Boundary terms in a cluster bound for the periodic Anderson model on the zigzag ladder at n = 3/2

Spin-½ electrons move on an infinite one-dimensional lattice. Each site i also has a second orbital, labelled i′. The bonds are of two types:
  α (first neighbours): j–(j+1), with t = 1
  β (second neighbours): j–(j+2), with t = −1
Each site has four bonds.

  H = −Σ_bonds t T_ij + Σ_sites [U₂ d_i′ + ε′ n_i′ − v T_ii′],

with T_ij = Σ_σ (c†_iσ c_jσ + h.c.), n_i = n_i↑ + n_i↓ and d_i = n_i↑ n_i↓. Here U₂ = 4, ε′ = −2 and v = 2. There are n = 3/2 electrons per site, and e is the ground-state energy per site.

Take 3 consecutive sites, numbered 1 to 3. Which equalities between the means of equivalent operators raise its lower bound on e most, once the weights of H's own terms are optimized?

Bounds are rounded outwards (lower ones down, upper ones up). Gaps and percentages come from the printed numbers.

Averaging a ground state over the lattice's symmetries keeps its energy and gives equivalent terms equal means. So if a cluster operator h has the same total coefficient, for each type of term, as one cell of H − μ Σ (n_i + n_i′), then e − 1.5μ = ⟨h⟩, which is at least the lowest level λ of h over all sectors of particle number and Sᶻ. Each bound has its own best μ, and a cluster's means refer to a mixture of the lowest states of h with the right density. The cluster has the bonds α 12 23, β 13. Equal weights give
  h = −(2/3)(T_11′ + T_22′ + T_33′) − 0.5(T_12 + T_23) + T_13 + (4/3)(d_1′ + d_2′ + d_3′) − (2/3)(n_1′ + n_2′ + n_3′) − μ[(1/3)(n_1 + n_1′ + n_2 + n_2′ + n_3 + n_3′)],
and e ≥ −5.4931 at μ ≈ −1.86. The largest sector has 400 states. Some of the means that should agree are (uncertified)
  d_1′ 0.038, d_2′ 0.074;
  n_1′ 0.615, n_2′ 0.751;
  T_11′ 1.237, T_22′ 1.473;
  n_1 0.853, n_2 0.812.
The optimized weights, at μ = −1.84, round to
  h = −1.6(T_11′ + T_33′)/2 − 0.4 T_22′ − (T_12 + T_23)/2 + T_13 + 3.17(d_1′ + d_3′)/2 + 0.83 d_2′ − 0.13(n_1′ + n_3′)/2 − 0.03 n_2′ + 1.46(n_1 + n_3)/2 + 0.38 n_2.
With 0, 1, 2, … electrons the lowest levels are about 0.00, −0.97, −1.87, −2.32, −2.701, −2.700, −2.44, −1.71, −0.73, 0.57, 2.26, 4.79, 7.36. The proved minimum gives e ≥ −2.7014 − 1.84 × 1.5 = −5.4614. A separate certificate, not shown, has less rounded coefficients, and its own minimum over all particle numbers gives −5.4609.

Upper bounds come from trial states. Uncorrelated sites, filled at random so as to minimize just the on-site terms, have energy about −4.1796. A Hartree–Fock state in a quadrupled cell (local spins up to 0.14 per orbital, hardly any net spin) gives e ≤ −4.8128. Matrix-product states of bond dimension 16, 40 and 100 give e ≤ −4.8674, −4.9274 and −4.9451. A gap is the distance from a lower bound to −4.9451, relative to the energy −4.1796 + 4.9451 = 0.7655 gained over the uncorrelated sites.

If operators F and G are equivalent in the lattice, a multiple of F − G may be added to h, and the best one forces ⟨F⟩ = ⟨G⟩. Below, operators are averaged over the permutations generated by (1 3). We write S_i for the spin at i, X_ij = Σ_σ (c†_iσ c_jσ + h.c.) n_i,−σ, Y_ij = Σ_σ (c†_iσ c_jσ + h.c.)(n_i,−σ − n_j,−σ)² and R_kij = c†_k↑ c†_k↓ (c_i↓ c_j↑ + c_j↓ c_i↑) + h.c. For the five types of operator whose means disagree most, among simple ones on up to three orbitals, imposing just the most violated relation gives
  T_1′2 − T_12′, with mean 0.259: e ≥ −5.4190;
  n_1 T_1′2 − n_2 T_12′, with mean 0.230: e ≥ −5.4257;
  n_2′ T_1′2 − n_1′ T_12′, with mean 0.171: e ≥ −5.4360;
  Y_1′2 − Y_12′, with mean 0.151: e ≥ −5.4329;
  X_21′ − X_12′, with mean 0.113: e ≥ −5.4434.
Each step below makes such trials and keeps the best, reoptimizing all coefficients.
step | F | G | ⟨F⟩, ⟨G⟩ before | both after | lower bound | its rise as a share of the starting gap
1 | T_1′2 | T_12′ | 0.660, 0.401 | 0.496 | −5.4190 | 8.1%
2 | S_1·S_2′ | S_1′·S_2 | −0.028, −0.064 | −0.033 | −5.4131 | 1.1%
3 | n_1 T_1′2′ | n_2 T_1′2′ | 0.074, 0.013 | 0.072 | −5.4106 | 0.5%
4 | n_2 S_1·S_1′ | n_1 S_2·S_2′ | −0.138, −0.161 | −0.142 | −5.4089 | 0.3%
5 | n_1′ T_22′ | n_2′ T_11′ | 0.870, 0.862 | 0.865 | −5.4086 | 0.1%
6 | R_21′2′ | R_11′2′ | 0.206, 0.192 | 0.196 | −5.4082 | 0.1%
7 | R_1′12′ | R_2′1′2 | 0.073, 0.061 | 0.071 | −5.4079 | 0.1%
8 | n_2′ S_1·S_1′ | n_1′ S_2·S_2′ | −0.126, −0.131 | −0.127 | −5.4076 | 0.1%
9 | n_1 T_1′2 | n_2 T_12′ | 0.208, 0.202 | 0.205 | −5.4075 | 0.02%

At step 2 the largest mismatch, 0.045 between R_11′2 and R_212′, would have gained 0.0026, against 0.0059 for the one kept.

Optimizing the weights of H's terms imposes 4 relations and gives −5.4609. Whole families (on any orbitals, primed or not), with P_ij = c†_i↑ c†_i↓ c_j↓ c_j↑ + h.c. and S_ij = ½ c†_i σ c_j + h.c. (σ being the Pauli matrices), add to that:
family | more relations | lower bound | share of that gap closed
+ T_ij | 1 | −5.4190 | 8.1%
+ n_k T_ij | 6 | −5.4224 | 7.5%
+ S_k·S_ij | 6 | −5.4236 | 7.2%
+ R_kij | 6 | −5.4246 | 7.0%
+ X_ij | 6 | −5.4278 | 6.4%
+ Y_ij | 2 | −5.4320 | 5.6%
+ n_k S_i·S_j | 6 | −5.4331 | 5.4%
+ d_k T_ij | 6 | −5.4331 | 5.4%
+ S_i·S_j | 2 | −5.4387 | 4.3%
+ n_i n_j | 2 | −5.4564 | 0.9%
+ P_ij | 2 | −5.4575 | 0.7%
+ n_i d_j | 6 | −5.4580 | 0.6%
+ n_k n_i n_j | 2 | −5.4587 | 0.4%
+ d_k S_i·S_j | 6 | −5.4591 | 0.3%
+ d_i d_j | 2 | −5.4602 | 0.1%
+ the families on up to two orbitals together | 24 | −5.4074 | 10%
+ the families on up to three orbitals together | 62 | −5.4047 | 11%
The first eight families' largest mismatches at the optimized weights are T_1′2 0.660 against T_12′ 0.401; n_1 T_1′2 0.359 against n_2 T_12′ 0.129; S_2′·S_12 −0.135 against S_1′·S_12 −0.224; R_21′2′ 0.248 against R_11′2′ 0.155; X_21′ 0.272 against X_12′ 0.159; Y_1′2 0.342 against Y_12′ 0.191; n_1′ S_1·S_2′ −0.006 against n_2′ S_1′·S_2 −0.032; d_1 T_1′2 0.029 against d_2 T_12′ −0.020.
The family d_i, with one relation, gains next to nothing alone and has no row. The last row took 2 s from a warm start, and the nine chosen relations reach 95% of its gain over their starting point.

The gap 0.4596 of the best bound splits among the terms of H by the difference of their uncertified means:
term | coefficient per site | mean in the bound | in the best trial state | part of the gap
d_i′ | 4 | 0.0493 | 0.0640 | 0.059
n_i′ | −2 | 0.6602 | 0.7302 | −0.140
T_ii′ | −2 | 1.3359 | 1.3961 | −0.120
T_ij on α bonds | −1 | 0.7142 | 0.4793 | 0.235
T_ij on β bonds | 1 | −0.8955 | −0.4692 | 0.426

Result: −5.4047 ≤ e ≤ −4.9451, a gap of 60%. The lower bound comes from adding the families on up to three orbitals together, by a separate certificate that is not shown. The best mean-field energy found, −4.8128, is too high by 0.1323 to 0.5919.